Particular solutions in a notched heptagon

The vertices are A(0, 0), B(8, 0), C(9, 3), D(7, 4), E(8, 5), F(7, 6) and G(0, 5), anticlockwise. Enclose the lowest eigenvalues of the continuum −∇² with hard walls.

Bounds are rounded outwards (lower ones down, upper ones up), and the relative error ε is rounded up.

In polar coordinates about a corner, with θ = 0 on the next side and continuous across the polygon, write [ν] = J_ν(0.695r) sin νθ. If ν is a multiple of 180°/angle, this vanishes on both adjacent sides. The sum u of the terms below solves −∇²u = 0.695²u exactly, and is fitted to be small on the walls. Every fit starts from an accurate finite-element estimate of the level.

corner | angle | terms | r, θ at (4, 2.5) | value there
A | 90° | −1.4[2] + 0.69[4] | 4.717, 32.0° | −0.510
B | 108.43° | 1.55[1.660] − 3.61[3.320] | 4.717, 76.4° | 1.571
C | 98.13° | −0.94[1.834] + 0.1[3.669] | 5.025, 32.3° | −0.332
D | 288.43° | 0.8[0.624] − 0.2[1.248] + 0.47[1.872] + 1.31[2.496] + 0.32[3.120] + 1.68[3.744] | 3.354, 161.6° | 0.377
E | 90° | 1.17[2] | 4.717, 77.0° | 0.246
F | 126.87° | −1.52[1.419] − 3.25[2.838] | 4.610, 41.3° | −1.628
G | 98.13° | 2.76[1.834] − 0.23[3.669] | 4.717, 58.0° | 1.278

side | u at its midpoint, corner by corner | proved bound on its size along the side
AB | −0.290 + 0.334 − 0.060 − 0.356 + 0.384 = 0.012 | 0.026
BC | 0.2751 + 0.0477 − 0.4941 + 0.8602 − 0.6778 = 0.0111 | 0.020
CD | 0.5028 − 0.0697 − 0.1450 − 0.0116 − 0.2645 = 0.0120 | 0.020
DE | 0.517 − 0.481 + 0.140 − 0.170 − 0.039 = −0.033 | 0.036
EF | 0.519 − 1.027 + 0.324 + 0.255 − 0.013 = 0.058 | 0.059
FG | −0.450 + 0.170 − 0.011 − 0.255 + 0.554 = 0.008 | 0.034
GA | 0.5787 + 0.2616 − 0.2538 − 0.1972 − 0.3780 = 0.0113 | 0.019

On the disc of radius 2.5 about (4, 2.5), the angular mean of u is 1.002 J₀(0.695r), whose square integrates to 1.002²π×2.5²(J₀² + J₁²), with J₀ = 0.376 and J₁ = 0.580 at the rim. So ‖u‖ ≥ 3.06. Then ε = (wall maximum)√area/‖u‖ ≤ 0.059√45/3.06 ≤ 0.13, and Moler–Payne puts a level between 0.695²/(1 ± ε), in [0.427, 0.556]. It is λ₁, since finite elements prove λ₂ ≥ 0.947. Longer sums, with the wavenumber refitted, give:

terms | relative error ε | lower | upper | time
24 | 0.0055 | 0.4819 | 0.4873 | 0.4 s
32 | 0.00025 | 0.48449 | 0.48474 | 0.5 s
40 | 9.7×10⁻⁵ | 0.484567 | 0.484662 | 0.6 s
48 | 1.2×10⁻⁵ | 0.484608 | 0.484620 | 0.7 s

With one corner left out and all 40 terms placed at the others, ε is 0.40 without D (ν = 0.624), 0.0049 without F (ν = 1.419), 0.0038 without B (ν = 1.660), 0.0020 without G (ν = 1.834), 0.00086 without C (ν = 1.834), 0.00011 without E (ν = 2) and 7.1×10⁻⁵ without A (ν = 2).

Higher levels are enclosed in the same way, and numbered by finite-element bounds on their neighbours.

level | the one before ≤ | the next ≥ | ε, 48 terms | enclosure
2 | 0.485 | 1.40 | 4.6×10⁻⁵ | 0.957332 to 0.957421
3 | 0.958 | 1.66 | 8.2×10⁻⁶ | 1.424020 to 1.424044
4 | 1.43 | 1.95 | 7.5×10⁻⁵ | 1.69249 to 1.69275